Ising model on the rectangular lattice, with J₁, J₂, J₃, J₄, J₇ and h

The infinite rectangular lattice consists of the integer points (x, y), with metric R² = x² + 2y². Each site has a spin σ = ±1, and H = Σ J σᵢσⱼ − Σ h σᵢ, counting each pair once, with couplings labelled by symmetry class.

class | R² | example | pairs per site
1 | 1 | (0,0) to (1,0) | 1
2 | 2 | (0,0) to (0,1) | 1
3 | 3 | (0,0) to (1,1) | 2
4 | 4 | (0,0) to (2,0) | 1
7 | 9 | (0,0) to (1,2) | 2

Bound the ground-state energy per site, E₀, for (J₁, J₂, J₃, J₄, J₇, h) = (−6, 1, −3, 1, 2, 2), (6, 3, 1, 3, 2, 15), (−4, −1, 2, 3, 2, 10), (−8, 5, 6, 8, 7, 38) and (3, 2, 3, 3, −2, 6).

With spatial averages M = ⟨σ⟩ and C = ⟨σᵢσⱼ⟩, the energy per site is E = J₁C₁ + J₂C₂ + 2J₃C₃ + J₄C₄ + 2J₇C₇ − hM. An inequality that holds in every state of a small cluster can be averaged over all the cluster's symmetry images. That makes it a linear constraint on these moments in any configuration, periodic or not. Below, a, b, c, … are the values on a cluster's sites, in order, and brackets give the classes of their pairs. Each step adds a constraint that the last optimum violates, and minimizes E again. The steps were picked from a wider search, with the final certificate known.

For (−6, 1, −3, 1, 2, 2), E = −2M − 6C₁ + C₂ − 6C₃ + C₄ + 4C₇. Term by term, E ≥ −20 at the moments (M, C₁, C₂, C₃, C₄, C₇) = (1, 1, −1, 1, −1, −1).
On the pair a (0,0), b (1,2) [in class 7], L₁ = ⟨(1−a)(1−b)⟩ = 1 − 2M + C₇ ≥ 0. It was −2 at the last optimum; now linear programming gives E ≥ −18 at (0, 1, −1, 1, −1, −1).
On the straight row a (0,0), b (1,0), c (2,0) [ab, bc in class 1; ac in 4], ⟨(a−b+c)²⟩ = 3 − 4C₁ + 2C₄ ≥ 1, as the sum is odd, so L₂ = 1 − 2C₁ + C₄ ≥ 0. It was −2; now E ≥ −16 at (0, 1, −1, 1, 1, −1).
On (0,0), (1,0), (0,1) [ab in 1; ac in 2; bc in 3], (a−b+c)² ≥ 1 gives L₃ = 1 − C₁ + C₂ − C₃ ≥ 0. It was −2; now E ≥ −14 at (0, 1, 1, 1, 1, −1).
On (0,0), (0,1), (1,2) [ab in 2; bc in 3; ac in 7], (a−b+c)² ≥ 1 gives L₄ = 1 − C₂ − C₃ + C₇ ≥ 0. It was −2; now E ≥ −9 at (0, 1, 0, 0, 1, −1).
The certificate is E + 9 = L₁ + L₂ + (7/2)L₃ + (5/2)L₄ + (1/2)(1 − C₁) + (1/2)(1 + C₇), in which no term is negative. From above, a search of periodic cells suggests σ = −1 only where y ≡ 0, 1 mod 4 (4-site cell). Per cell 0 of 4, 2 of 4, 4 of 8, 0 of 4 and 8 of 8 pairs are antiparallel, which matches the optimum, so E₀ = −9.
Relative to the ordering energy (a uniformly random configuration’s energy minus this one’s), 9, the gap went 122%, 100%, 78%, 56%, 0, and dropping one constraint reopens it to 22% (L₁), 22% (L₂), 78% (L₃) or 56% (L₄). For general couplings the multipliers are h/2 on L₁, J₄ on L₂, (J₂ − 2J₃)/2 on L₃, (−J₂ − 2J₃)/2 on L₄, (2J₃ − 2J₁ − J₂ − 4J₄)/2 on (1 − C₁) and (J₂ + 2J₃ + 4J₇ − h)/2 on (1 + C₇). Varying h alone, the proof holds for 0 ≤ h ≤ 3. Above 3 the structure is beaten by σ = +1 everywhere, with moments (1, 1, 1, 1, 1, 1).

For (6, 3, 1, 3, 2, 15), E = −15M + 6C₁ + 3C₂ + 2C₃ + 3C₄ + 4C₇. With L₁ to L₄, E ≥ −25 at (1, −1, −1, −1, −1, 1).
On (0,0), (1,0) [in class 1], L₅ = ⟨(1−a)(1−b)⟩ = 1 − 2M + C₁ ≥ 0. It was −2; now E ≥ −18 at (0, −1, −1, −1, −1, −1).
On (0,0), (2,0), (1,2) [ab in 4; ac, bc in 7], (a+b+c)² ≥ 1 gives L₆ = 1 + C₄ + 2C₇ ≥ 0. It was −2; now E ≥ −31/2 at (1/2, 0, −1, −1, −1, 0).
On (0,0), (2,0) [in class 4], L₇ = ⟨(1−a)(1−b)⟩ = 1 − 2M + C₄ ≥ 0. It was −1; now E ≥ −43/3 at (1/3, −1/3, −1, −1, −1/3, −1/3).
On (0,0), (0,1) [in class 2], L₈ = ⟨(1−a)(1−b)⟩ = 1 − 2M + C₂ ≥ 0. It was −2/3; now E ≥ −14 at (0, −1, −1, −1, −1, 0).
On the sites of L₃, (a+b+c)² ≥ 1 gives L₉ = 1 + C₁ + C₂ + C₃ ≥ 0. It was −2; now E ≥ −11 at (1/3, −1/3, −1/3, −1/3, −1/3, −1/3).
On the rectangle a (0,0), b (1,0), c (0,1), d (1,1) [ab, cd in 1; ac, bd in 2; ad, bc in 3], ⟨(a+b+c+d−1)²⟩ = 5 − 8M + 4C₁ + 4C₂ + 4C₃ ≥ 1, so L₁₀ = 1 − 2M + C₁ + C₂ + C₃ ≥ 0. It was −2/3; now E ≥ −10 at (0, −1, −1, 1, −1, 0).
On (0,0), (2,0), (1,1) [ac, bc in 3; ab in 4], (a+b−c)² ≥ 1 gives L₁₁ = 1 − 2C₃ + C₄ ≥ 0. It was −2; now E ≥ −29/3 at (1/3, −1/3, −1/3, 1/3, −1/3, −1/3).
The certificate is E + 29/3 = (2/3)L₁ + 3L₅ + (5/3)L₆ + (5/6)L₇ + 3L₁₀ + (1/2)L₁₁. Take σ = −1 only where 2x + 3y ≡ 0, 1 mod 6 (6-site cell). Per cell 4 of 6, 4 of 6, 4 of 12, 4 of 6 and 8 of 12 pairs are antiparallel, which matches the optimum, so E₀ = −29/3.
Relative to the ordering energy, 29/3, the gap went 159%, 86%, 60%, 48%, 45%, 14%, 3.4%, 0, and dropping one constraint reopens it to 21% (L₅), 34% (L₆), 8.6% (L₇), 14% (L₁₀) or 3.4% (L₁₁). Dropping just L₁ costs nothing. As C₃ = 1/3 − (1/3)L₁ + (1/6)L₆ + (1/3)L₇ − (1/2)L₁₁, any configuration within ε of E₀ has 1/3 − ε ≤ C₃ ≤ 1/3 + (2/5)ε.

For (−4, −1, 2, 3, 2, 10), E = −10M − 4C₁ − C₂ + 4C₃ + 3C₄ + 4C₇. With L₁ to L₁₁, E ≥ −12 at (1, 1, 1, −1, 1, 1).
On (0,0), (1,1) [in class 3], L₁₂ = ⟨(1−a)(1−b)⟩ = 1 − 2M + C₃ ≥ 0. It was −2; now E ≥ −10 at (0, 1, 1, −1, 1, −1).
On the sites of L₃, (b+c−a)² ≥ 1 gives L₁₃ = 1 − C₁ − C₂ + C₃ ≥ 0. It was −2; now E ≥ −26/3 at (1/3, 1/3, 1/3, −1/3, −1/3, −1/3).
On a (−1,0), b (1,0), c (0,1), d (0,2) [cd in 2; ac, bc in 3; ab in 4; ad, bd in 7], ⟨(a+b+c+d−1)²⟩ = 5 − 8M + 2C₂ + 4C₃ + 2C₄ + 4C₇ ≥ 1, so L₁₄ = 2 − 4M + C₂ + 2C₃ + C₄ + 2C₇ ≥ 0. It was −2/3; now E ≥ −8 at (3/7, 3/7, 3/7, −1/7, −1/7, −1/7).
On a (−1,0), b (0,0), c (1,0), d (0,1) [ab, bc in 1; bd in 2; ad, cd in 3; ac in 4], ⟨(a−b+c+d−1)²⟩ = 5 − 4M − 4C₁ − 2C₂ + 4C₃ + 2C₄ ≥ 1, so L₁₅ = 2 − 2M − 2C₁ − C₂ + 2C₃ + C₄ ≥ 0. It was −4/7; now E ≥ −22/3 at (1/3, 1/3, 1/3, 0, −1/3, −1/3).
The certificate is E + 22/3 = (7/3)L₁ + (1/2)L₂ + (1/3)L₆ + (1/6)L₇ + (1/2)L₁₄ + (3/2)L₁₅. Take σ = −1 only where 2x + 3y ≡ 0, 1, 3, 10 mod 12 (12-site cell). Per cell 4 of 12, 4 of 12, 12 of 24, 8 of 12 and 16 of 24 pairs are antiparallel, which matches the optimum, so E₀ = −22/3.
Relative to the ordering energy, 22/3, the gap went 64%, 36%, 18%, 9.1%, 0, and dropping one constraint reopens it to 20% (L₁), 5.5% (L₂), 2.3% (L₆), 1.3% (L₇), 9.1% (L₁₄) or 9.1% (L₁₅). For general couplings the multipliers are (2J₇ + h − J₁ − J₂ − 3J₃ − 2J₄)/3 on L₁, (J₂ − J₁ − J₃)/2 on L₂, (J₁ − 2J₂ + 2J₄ + 4J₇ − h)/6 on L₆, (2J₁ − J₂ − 3J₃ + 4J₄ − 4J₇ + h)/6 on L₇, (J₂ + J₃)/2 on L₁₄ and (J₃ − J₂)/2 on L₁₅. Varying h alone, the proof holds for 9 ≤ h ≤ 12.

For (−8, 5, 6, 8, 7, 38), E = −38M − 8C₁ + 5C₂ + 12C₃ + 8C₄ + 14C₇. With L₁ to L₁₅, E ≥ −23 at (1/2, 1/2, 0, 0, 0, 0).
The certificate is E + 23 = 6L₁ + 4L₂ + L₈ + 4L₁₂ + 4L₁₄. Take σ = −1 only where y ≡ 0 mod 3 (3-site cell). Per cell 0 of 3, 2 of 3, 4 of 6, 0 of 3 and 4 of 6 pairs are antiparallel, and the moments are (1/3, 1, −1/3, −1/3, 1, −1/3), so E₀ = −23.
Relative to the ordering energy, 23, dropping one constraint reopens the gap to 21% (L₁), 5.0% (L₂), 1.9% (L₈) or 35% (L₁₄). Dropping just L₁₂ costs nothing. The simpler choice of σ = +1 everywhere has moments (1, 1, 1, 1, 1, 1), so the certificate's nonzero term is L₁₄ = 4, and it lies 4·4 = 16 above the lower bound.

For (3, 2, 3, 3, −2, 6), E = −6M + 3C₁ + 2C₂ + 6C₃ + 3C₄ − 4C₇. With L₁ to L₁₅, E ≥ −14 at (0, −1, 1, −1, −1, 1).
On the sites of L₆, (a+b−c)² ≥ 1 gives L₁₆ = 1 + C₄ − 2C₇ ≥ 0. It was −2; now E ≥ −10 at (0, −1, 1, −1, −1, 0).
On the sites of L₁₁, (a+b+c)² ≥ 1 gives L₁₇ = 1 + 2C₃ + C₄ ≥ 0. It was −2; now E ≥ −8 at (0, −1, 1, −1, 1, 1).
On the rhombus a (0,−1), b (−1,0), c (1,0), d (0,1) [ab, ac, bd, cd in 3; bc in 4; ad in a further class 6, with R² = 8], ⟨(a+b+c+d−1)²⟩ = 5 − 8M + 8C₃ + 2C₄ + 2C₆ ≥ 1, so 2 − 4M + 4C₃ + C₄ + C₆ ≥ 0. On a (−1,0), b (0,0), c (1,0), d (0,1), e (0,2) [ab, bc in 1; bd, de in 2; ad, cd in 3; ac in 4; be in 6; ae, ce in 7], ⟨(a+b+c+d−e)²⟩ = 5 + 4C₁ + 4C₃ + 2C₄ − 4C₇ − 2C₆ ≥ 1, so 2 + 2C₁ + 2C₃ + C₄ − 2C₇ − C₆ ≥ 0. Adding these two cancels C₆ and leaves 4 − 4M + 2C₁ + 6C₃ + 2C₄ − 2C₇ ≥ 0, or L₁₈ = 2 − 2M + C₁ + 3C₃ + C₄ − C₇ ≥ 0. It was −2; now E ≥ −6 at (1/3, 1/3, −1/3, −1/3, −1/3, 1/3).
The certificate is E + 6 = 2L₁₀ + (3/2)L₁₆ + (1/2)L₁₇ + L₁₈. Take σ = −1 only where y ≡ 0 mod 2 (2-site cell). Per cell 0 of 2, 2 of 2, 4 of 4, 0 of 2 and 0 of 4 pairs are antiparallel, and the moments are (0, 1, −1, −1, 1, 1), so E₀ = −6.
Relative to the ordering energy, 6, the gap went 133%, 67%, 33%, 0, and dropping one constraint reopens it to 15% (L₁₀), 50% (L₁₆), 4.8% (L₁₇) or 33% (L₁₈). The simpler choice of σ = +1 everywhere has moments (1, 1, 1, 1, 1, 1), so the certificate's nonzero terms are L₁₀ = 2, L₁₇ = 4 and L₁₈ = 4, and it lies 2·2 + (1/2)·4 + 4 = 10 above the lower bound.

The searches whose results were kept took 0.7 s.